A bulk donor with Rashba coupling, in an in-plane Zeeman field

In effective atomic units, H = ½p² + 0.2(σ_xp_y − σ_yp_x) − 0.05σ_x − 1/r, with Pauli matrices σ. Enclose E, the second level with even parity under x → −x combined with σ_x and even parity in z, in the 3D continuum.

Bounds are rounded outwards (lower ones down, upper ones up). Gaps and percentages come from the printed numbers.

Without the attraction, H₀ has the lowest band ½p² − √((0.2p_y − 0.05)² + (0.2p_x)²). At its minimum the spin lies along the field, and the energy is E₀ = −0.2²/2 − 0.05 = −0.07. Below, a label (m, spin) stands for its normalized projection on the mirror sector, so that m = 0 with ↑ has the spinor (|↑⟩ + |↓⟩)/√2.

Giving 0.355p² to the attraction puts its second level in this sector, n = 2, at −0.125/0.71. Then the band of H₀ − 0.355p² starts at −0.2²/0.58 − 0.05 = −69/580. Together, E ≥ −0.2951.

To prove E ≥ ε, show that H − ε has at most one negative eigenvalue. For a share t of the kinetic energy, write H − ε = [t(p² + λ²)/2 − 1/r] + W. The bracket is diagonal in the Sturmians, which are Coulomb functions with the common exponent λ and ⟨1/r⟩ = 1. Its entries are tλn − 1, with n = radial nodes + ℓ + 1, so only the first few are negative. If W ≥ 0, then W ≥ WP(PWP)⁻¹PW for any projector P (Aronszajn), and with P on a few Sturmians that leaves a finite matrix.

Now P takes all Sturmians with n ≤ N. The upper bound is Rayleigh–Ritz's in the same shells, with its own λ, and both are checked in interval arithmetic.
N | functions | λ | t | lower | upper | gap/binding | seconds, given λ
2 | 4 | 0.65 | 0.62 | −0.234 | −0.175 | 0.43 | 0.009
3 | 10 | 0.65 | 0.55 | −0.2107 | −0.2041 | 0.048 | 0.01
5 | 35 | 0.65 | 0.54 | −0.208218 | −0.208168 | 3.6e-4 | 0.01
7 | 84 | 0.65 | 0.54 | −0.208202412 | −0.20820217 | 1.8e-6 | 0.02
10 | 220 | 0.65 | 0.54 | −0.208202348077 | −0.208202348027 | 3.6e-10 | 0.07
The binding energy obeys 0.138202348027 ≤ E₀ − E ≤ 0.138202348077, and relative gaps use its lower end. The earlier lower bound falls short of the best upper one by 63% (shared kinetic energy).

Keeping only the lowest angular momenta, at N = 5 and the same λ, with t searched afresh:
max ℓ | its weight in ψ at N = 10 (uncertified) | lower | upper
0 | 0.0506 | −0.300 | −0.175
1 | 0.7071 | −0.234 | −0.2019
2 | 0.2273 | −0.2099 | −0.2063
3 | 0.0140 | −0.20832 | −0.20802

The best Ritz function's moments (uncertified) are ⟨1/r⟩ ≈ 0.265, ⟨r⟩ ≈ 4.96, ⟨σ_xp_y − σ_yp_x⟩ ≈ −0.344 and ⟨σ_x⟩ ≈ 0.827.

Other levels, bounded the same way:
sector | level | lower | upper | level − E ≥ | ≤
odd mirror parity, even in z | 1 | −0.49277 | −0.49273 | −0.28457 | −0.28452
even mirror parity, odd in z | 1 | −0.20294 | −0.20293 | 0.00526 | 0.00528
odd mirror parity, odd in z | 1 | −0.14590 | −0.14588 | 0.06230 | 0.06233
even mirror parity, even in z | 1 | −0.58580 | −0.58577 | −0.37760 | −0.37756

Varying the Zeeman field:
Zeeman field | E₀ | binding at least | at most
0 | −0.02 | 0.16182 | 0.16183
0.025 | −0.045 | 0.14492 | 0.14493
0.05 | −0.07 | 0.13820 | 0.13821
0.1 | −0.12 | 0.13321 | 0.13322
0.2 | −0.22 | 0.12998 | 0.12999